Charge transfer with three strictly correlated electrons on 9 sites of a face-centred cubic lattice

A finite lattice model has three electrons, at most one per site. With coordinates in units of 1/√2, the sites are A (0,0,0), B (1,1,0), C (4,2,0), D (1,0,1), E (3,0,1), F (0,1,1), G (4,1,1), H (1,2,1), J (2,0,2). The Coulomb pair energy 60/r is rounded to w = 60, 42, 35, 30, 27, 24, 23, 21, 20, 19 at squared distances r² = 1, 2, 3, 4, 5, 6, 7, 8, 9, 10. For 0 ≤ x ≤ 0.55 the mean occupations are ρ = A x, B x, C 0.65 − x, D 0.55 − x, E 0.5, F 0.15, G 0.45, H x, J 0.7 − x. A plan is a mixture of configurations (lists of occupied sites) with these means, and V(x) is the least mean repulsion of any plan.

The pair energies are
   B  C  D  E  F  G  H  J
A 60 19 60 27 60 20 35 30
B    27 60 35 60 27 60 35
C       23 35 20 60 27 24
D          42 60 27 42 60
E             27 60 30 60
F                21 60 35
G                   27 35
H                      35

Lower bounds. For a potential u on the sites, let c be the least of repulsion minus summed u over the 84 configurations. Averaging over a plan gives V(x) ≥ c + Σ u_i ρ_i(x), a line of slope u_A + u_B + u_H − u_C − u_D − u_J. Each u below is optimal at the stated x, and a configuration that attains c is in brackets.
1. At x = 0, u = (0, 12, 34, 37, 49, 6, 49, 12, 56) has c = 85 − 105 = −20 (AGJ) and Σuρ = 129.1 − 103x, so V ≥ 109.1 − 103x.
2. At x = 0.55, u = (20, 52, 0, 27, 21, 21, 11, 27, 10) has c = 107 − 83 = 24 (ABG) and Σuρ = 40.45 + 62x, so V ≥ 64.45 + 62x.
3. Lines 1 and 2 cross at x ≈ 0.27, where u = (2, 14, 0, 24, 30, 6, 12, 14, 25) has c = 73 − 27 = 46 (ACJ) and Σuρ = 52 − 19x, so V ≥ 98 − 19x.
4. Lines 1 and 3 cross at x ≈ 0.13, where u = (0, 12, 6, 24, 46, 6, 18, 12, 43) has c = 73 − 49 = 24 (ACJ) and Σuρ = 79.2 − 49x, so V ≥ 103.2 − 49x.
5. Lines 2 and 3 cross at x ≈ 0.41, where u = (13, 29, 0, 27, 21, 14, 11, 11, 10) has c = 81 − 34 = 47 (ACE) and Σuρ = 39.4 + 16x, so V ≥ 86.4 + 16x.
6. Lines 1 and 4 cross at x ≈ 0.11, where u = (0, 12, 6, 34, 46, 6, 18, 12, 53) has c = 73 − 59 = 14 (ACJ) and Σuρ = 91.7 − 69x, so V ≥ 105.7 − 69x.
7. Lines 3 and 4 cross at x ≈ 0.17, where u = (2, 14, 0, 26, 40, 8, 12, 14, 37) has c = 73 − 39 = 34 (ACJ) and Σuρ = 66.8 − 33x, so V ≥ 100.8 − 33x.
8. Lines 3 and 5 cross at x ≈ 0.33, where u = (17, 29, 0, 36, 27, 18, 12, 11, 19) has c = 81 − 44 = 37 (ACE) and Σuρ = 54.7 + 2x, so V ≥ 91.7 + 2x.
9. Lines 2 and 5 cross at x ≈ 0.48, where u = (20, 36, 0, 27, 21, 21, 11, 11, 10) has c = 107 − 67 = 40 (ABG) and Σuρ = 40.45 + 30x, so V ≥ 80.45 + 30x.
10. Lines 5 and 8 cross at x ≈ 0.38, where u = (16, 29, 0, 30, 21, 17, 11, 11, 13) has c = 81 − 37 = 44 (ACE) and Σuρ = 43.6 + 13x, so V ≥ 87.6 + 13x.
11. Lines 8 and 10 cross at x ≈ 0.37, where u = (16, 29, 0, 35, 26, 17, 11, 11, 18) has c = 81 − 42 = 39 (ACE) and Σuρ = 52.35 + 3x, so V ≥ 91.35 + 3x.

Upper bounds. At both ends, and wherever the highest line changes, a plan attains it:
x = 0: 0.3 CDE + 0.2 CEJ + 0.2 DGJ + 0.15 FGJ + 0.1 CGJ + 0.05 CDJ costs 0.3·100 + 0.2·119 + 0.2·122 + 0.15·91 + 0.1·119 + 0.05·107 = 109.1.
Lines 1 and 6, x = 3.4/34 = 0.1: 0.4 CDE + 0.15 FGJ + 0.1 AGJ + 0.1 BGJ + 0.1 CEJ + 0.1 GHJ + 0.05 CDJ costs 0.4·100 + 0.15·91 + 0.1·85 + 0.1·97 + 0.1·119 + 0.1·97 + 0.05·107 = 98.8.
Lines 6 and 4, x = 2.5/20 = 0.125: 0.425 CDE + 0.15 FGJ + 0.125 BGJ + 0.1 GHJ + 0.075 AGJ + 0.05 ACJ + 0.05 CEJ + 0.025 EHJ costs 0.425·100 + 0.15·91 + 0.125·97 + 0.1·97 + 0.075·85 + 0.05·73 + 0.05·119 + 0.025·125 = 97.075.
Lines 4 and 7, x = 2.4/16 = 0.15: 0.4 CDE + 0.15 BGJ + 0.1 AGJ + 0.1 FGJ + 0.1 GHJ + 0.05 ACJ + 0.05 CEF + 0.05 EHJ costs 0.4·100 + 0.15·97 + 0.1·85 + 0.1·91 + 0.1·97 + 0.05·73 + 0.05·82 + 0.05·125 = 95.85.
Lines 7 and 3, x = 2.8/14 = 0.2: 0.25 CDE + 0.2 BGJ + 0.15 AGJ + 0.15 CEF + 0.1 DEH + 0.1 GHJ + 0.05 ACJ costs 0.25·100 + 0.2·97 + 0.15·85 + 0.15·82 + 0.1·114 + 0.1·97 + 0.05·73 = 94.2.
Lines 3 and 8, x = 6.3/21 = 0.3: 0.3 BGJ + 0.2 AEH + 0.15 CDE + 0.15 CEF + 0.1 DGH + 0.05 ACJ + 0.05 AGJ costs 0.3·97 + 0.2·92 + 0.15·100 + 0.15·82 + 0.1·96 + 0.05·73 + 0.05·85 = 92.3.
Lines 8 and 11, x = 0.35: 0.3 BGJ + 0.25 AEH + 0.15 CEF + 0.1 DGH + 0.05 ACE + 0.05 ACJ + 0.05 BDG + 0.05 CDE costs 0.3·97 + 0.25·92 + 0.15·82 + 0.1·96 + 0.05·81 + 0.05·73 + 0.05·114 + 0.05·100 = 92.4.
Lines 11 and 10, x = 3.75/10 = 0.375: 0.275 AEH + 0.275 BGJ + 0.15 CEF + 0.1 DGH + 0.075 ACE + 0.075 BDG + 0.025 ACJ + 0.025 BCJ costs 0.275·92 + 0.275·97 + 0.15·82 + 0.1·96 + 0.075·81 + 0.075·114 + 0.025·73 + 0.025·86 = 92.475.
Lines 10 and 5, x = 1.2/3 = 0.4: 0.3 AEH + 0.25 BGJ + 0.15 CEF + 0.1 BDG + 0.05 ACE + 0.05 AGH + 0.05 BCJ + 0.05 DGH costs 0.3·92 + 0.25·97 + 0.15·82 + 0.1·114 + 0.05·81 + 0.05·82 + 0.05·86 + 0.05·96 = 92.8.
Lines 5 and 9, x = 5.95/14 = 0.425: 0.325 AEH + 0.225 BGJ + 0.15 CEF + 0.125 BDG + 0.1 AGH + 0.05 BCJ + 0.025 BCE costs 0.325·92 + 0.225·97 + 0.15·82 + 0.125·114 + 0.1·82 + 0.05·86 + 0.025·97 = 93.2.
Lines 9 and 2, x = 16/32 = 0.5: 0.4 AEH + 0.15 BFG + 0.15 BGJ + 0.1 AGH + 0.1 BCE + 0.05 BCJ + 0.05 BDG costs 0.4·92 + 0.15·108 + 0.15·97 + 0.1·82 + 0.1·97 + 0.05·86 + 0.05·114 = 95.45.
x = 0.55: 0.45 AEH + 0.15 BFG + 0.1 ABG + 0.1 BGH + 0.1 BGJ + 0.05 BCE + 0.05 BCJ costs 0.45·92 + 0.15·108 + 0.1·107 + 0.1·114 + 0.1·97 + 0.05·97 + 0.05·86 = 98.55.
Mixing neighbouring plans attains it in between, so V is exact throughout. Its greatest sag below its end-to-end chord is 11.06, and relative to that the largest gap was 105% with 2 lines, 26% with 3 or 4, 6.6% with 5 to 8, 0.58% with 9 and 0.21% with 10.

At a kink two potentials are optimal, so their difference stops a combination of counts n from fluctuating:
x | slope | in every optimal plan
0.1 | −103 → −69 | 31n(G) + 28n(C) + 3n(DEJ) = 34, and also n(CG) = 1
0.125 | −69 → −49 | n(DJ) = 1
0.15 | −49 → −33 | n(CEGJ) = 2
0.2 | −33 → −19 | 6n(J) + 5n(E) + n(DF) = 6, and also n(EJ) = 1
0.3 | −19 → 2 | 6n(AB) + 5n(DF) + n(CG) − n(J) = 6, and also n(ABDF) = 1
0.35 | 2 → 3 | n(BCH) = 1
0.375 | 3 → 13 | n(DEJ) = 1
0.4 | 13 → 16 | n(ADFJ) = 1
0.425 | 16 → 30 | n(ABF) = 1
0.5 | 30 → 62 | n(BH) = 1
For any bias b between −103 and −69, V(x) − bx is least at x = 0.1.